Charge transfer with four strictly correlated electrons on 8 sites of a simple cubic lattice

A finite lattice model has four electrons, at most one per site. The sites are A (1,0,0), B (1,0,1), C (2,0,1), D (1,1,1), E (0,0,2), F (1,0,2), G (1,1,2), H (1,0,3). The softened Coulomb pair energy 500/√(r² + 9) is rounded to w = 158, 151, 144, 139, 134, 118 at squared distances r² = 1, 2, 3, 4, 5, 9. For 0 ≤ x ≤ 0.7 the mean occupations are ρ = A 0.1 + x, B 0.3, C 0.3, D 0.3 + x, E 0.4, F 0.6, G 1 − x, H 1 − x. A plan is a mixture of configurations (lists of occupied sites) with these means, and V(x) is the least mean repulsion of any plan.

The pair energies are
    B   C   D   E   F   G   H
A 158 151 151 134 139 134 118
B     158 158 151 158 151 139
C         151 134 151 144 134
D             144 151 158 134
E                 158 151 151
F                     158 158
G                         151

Lower bounds. For a potential u on the sites, let c be the least of repulsion minus summed u over the 70 configurations. Averaging over a plan gives V(x) ≥ c + Σ u_i ρ_i(x), a line of slope u_A + u_D − u_G − u_H. Each u below is optimal at the stated x, and a configuration that attains c is in brackets.
1. At x = 0, u = (0, 57, 28, 52, 55, 76, 69, 45) has c = 858 − 190 = 668 (AFGH) and Σuρ = 222.7 − 62x, so V ≥ 890.7 − 62x.
2. At x = 0.7, u = (23, 54, 35, 57, 26, 47, 40, 0) has c = 858 − 134 = 724 (ABDH) and Σuρ = 124.7 + 40x, so V ≥ 848.7 + 40x.
3. Lines 1 and 2 cross at x ≈ 0.41, where u = (0, 47, 22, 40, 27, 54, 47, 11) has c = 851 − 105 = 746 (ABGH) and Σuρ = 133.9 − 18x, so V ≥ 879.9 − 18x.
4. Lines 1 and 3 cross at x ≈ 0.25, where u = (0, 47, 22, 46, 35, 60, 53, 19) has c = 851 − 125 = 726 (ADFH) and Σuρ = 156.5 − 26x, so V ≥ 882.5 − 26x.
5. Lines 2 and 3 cross at x ≈ 0.54, where u = (11, 54, 23, 47, 26, 47, 40, 0) has c = 858 − 112 = 746 (ABDH) and Σuρ = 116.9 + 18x, so V ≥ 862.9 + 18x.
6. Lines 1 and 4 cross at x ≈ 0.23, where u = (0, 51, 22, 46, 43, 64, 57, 27) has c = 874 − 164 = 710 (AEFG) and Σuρ = 175.3 − 38x, so V ≥ 885.3 − 38x.
7. Lines 3 and 4 cross at x ≈ 0.33, where u = (0, 47, 22, 40, 29, 54, 47, 13) has c = 851 − 107 = 744 (ABGH) and Σuρ = 136.7 − 20x, so V ≥ 880.7 − 20x.
8. Lines 3 and 5 cross at x ≈ 0.47, where u = (0, 47, 16, 40, 27, 48, 41, 5) has c = 851 − 93 = 758 (ABGH) and Σuρ = 116.5 − 6x, so V ≥ 874.5 − 6x.
9. Lines 2 and 5 cross at x ≈ 0.65, where u = (13, 54, 25, 47, 26, 47, 40, 0) has c = 858 − 114 = 744 (ABDH) and Σuρ = 117.7 + 20x, so V ≥ 861.7 + 20x.
10. Lines 5 and 8 cross at x ≈ 0.48, where u = (7, 50, 19, 43, 26, 47, 40, 0) has c = 898 − 144 = 754 (ABFG) and Σuρ = 112.9 + 10x, so V ≥ 866.9 + 10x.

Upper bounds. At both ends, and wherever the highest line changes, a plan attains it:
x = 0: 0.3 BFGH + 0.3 CEGH + 0.2 DFGH + 0.1 AFGH + 0.1 DEGH costs 0.3·915 + 0.3·865 + 0.2·910 + 0.1·858 + 0.1·889 = 890.7.
Lines 1 and 6, x = 5.4/24 = 0.225: 0.325 AFGH + 0.225 BDGH + 0.15 CDEH + 0.15 CEFG + 0.075 DEFG + 0.05 BDFH + 0.025 BDEH costs 0.325·858 + 0.225·891 + 0.15·848 + 0.15·896 + 0.075·920 + 0.05·898 + 0.025·877 = 876.75.
Lines 6 and 4, x = 2.8/12 = 7/30: 0.3 AFGH + 7/30 BDGH + 1/6 CDEH + 2/15 CEFG + 1/15 BDFH + 1/15 DEFG + 1/30 AEFG costs 0.3·858 + (7/30)·891 + (1/6)·848 + (2/15)·896 + (1/15)·898 + (1/15)·920 + (1/30)·874 = 26293/30.
Lines 4 and 7, x = 1.8/6 = 0.3: 0.3 BDGH + 0.2 ADFH + 0.2 CEFG + 0.1 AEFG + 0.1 AFGH + 0.1 CDEH costs 0.3·891 + 0.2·851 + 0.2·896 + 0.1·874 + 0.1·858 + 0.1·848 = 874.7.
Lines 7 and 3, x = 0.8/2 = 0.4: 0.4 ADFH + 0.2 BDGH + 0.1 AEFG + 0.1 BCEG + 0.1 CDEG + 0.1 CEFG costs 0.4·851 + 0.2·891 + 0.1·874 + 0.1·889 + 0.1·882 + 0.1·896 = 872.7.
Lines 3 and 8, x = 5.4/12 = 0.45: 0.45 ADFH + 0.15 BCEG + 0.15 CDEG + 0.1 AEFG + 0.1 BDGH + 0.05 BDFG costs 0.45·851 + 0.15·889 + 0.15·882 + 0.1·874 + 0.1·891 + 0.05·934 = 871.8.
Lines 8 and 10, x = 7.6/16 = 0.475: 0.475 ADFH + 0.175 CDEG + 0.125 BCEG + 0.075 BDFG + 0.05 ABGH + 0.05 AEFG + 0.05 BDEG costs 0.475·851 + 0.175·882 + 0.125·889 + 0.075·934 + 0.05·851 + 0.05·874 + 0.05·913 = 871.65.
Lines 10 and 5, x = 4/8 = 0.5: 0.5 ADFH + 0.2 BCEG + 0.1 ADFG + 0.1 BDEG + 0.1 CDEG costs 0.5·851 + 0.2·889 + 0.1·891 + 0.1·913 + 0.1·882 = 871.9.
Lines 5 and 9, x = 1.2/2 = 0.6: 0.3 ADFH + 0.2 ADFG + 0.1 ABDH + 0.1 ADEF + 0.1 BCDE + 0.1 BCEG + 0.1 CDEG costs 0.3·851 + 0.2·891 + 0.1·858 + 0.1·877 + 0.1·896 + 0.1·889 + 0.1·882 = 873.7.
Lines 9 and 2, x = 13/20 = 0.65: 0.25 ADFG + 0.25 ADFH + 0.2 BCDE + 0.1 ABDH + 0.1 ADEF + 0.05 ACEG + 0.05 CDEG costs 0.25·891 + 0.25·851 + 0.2·896 + 0.1·858 + 0.1·877 + 0.05·848 + 0.05·882 = 874.7.
x = 0.7: 0.3 ADFG + 0.2 ADFH + 0.2 BCDE + 0.1 ABDH + 0.1 ACDE + 0.1 ADEF costs 0.3·891 + 0.2·851 + 0.2·896 + 0.1·858 + 0.1·865 + 0.1·877 = 876.7.
Mixing neighbouring plans attains it in between, so V is exact throughout. Its greatest sag below its end-to-end chord is 10, and relative to that the largest gap was 73% with 2 lines, 24% with 3 or 4, 2.7% with 5 to 7 and 1.3% with 8 or 9.

At a kink two potentials are optimal, so their difference stops a combination of counts n from fluctuating:
x | slope | in every optimal plan
0.225 | −62 → −38 | 2n(A) + n(BCD) − n(H) = 1
7/30 | −38 → −26 | n(ACD) − n(EH) = 0
0.3 | −26 → −20 | n(ABC) = 1
0.4 | −20 → −18 | n(EH) = 1
0.45 | −18 → −6 | n(ABDE) = 2
0.475 | −6 → 10 | 2n(A) + n(BCD) − n(H) = 2
0.5 | 10 → 18 | n(ABCD) = 2
0.6 | 18 → 20 | n(AC) = 1
0.65 | 20 → 40 | n(ACD) = 2
For any bias b between −62 and −38, V(x) − bx is least at x = 0.225.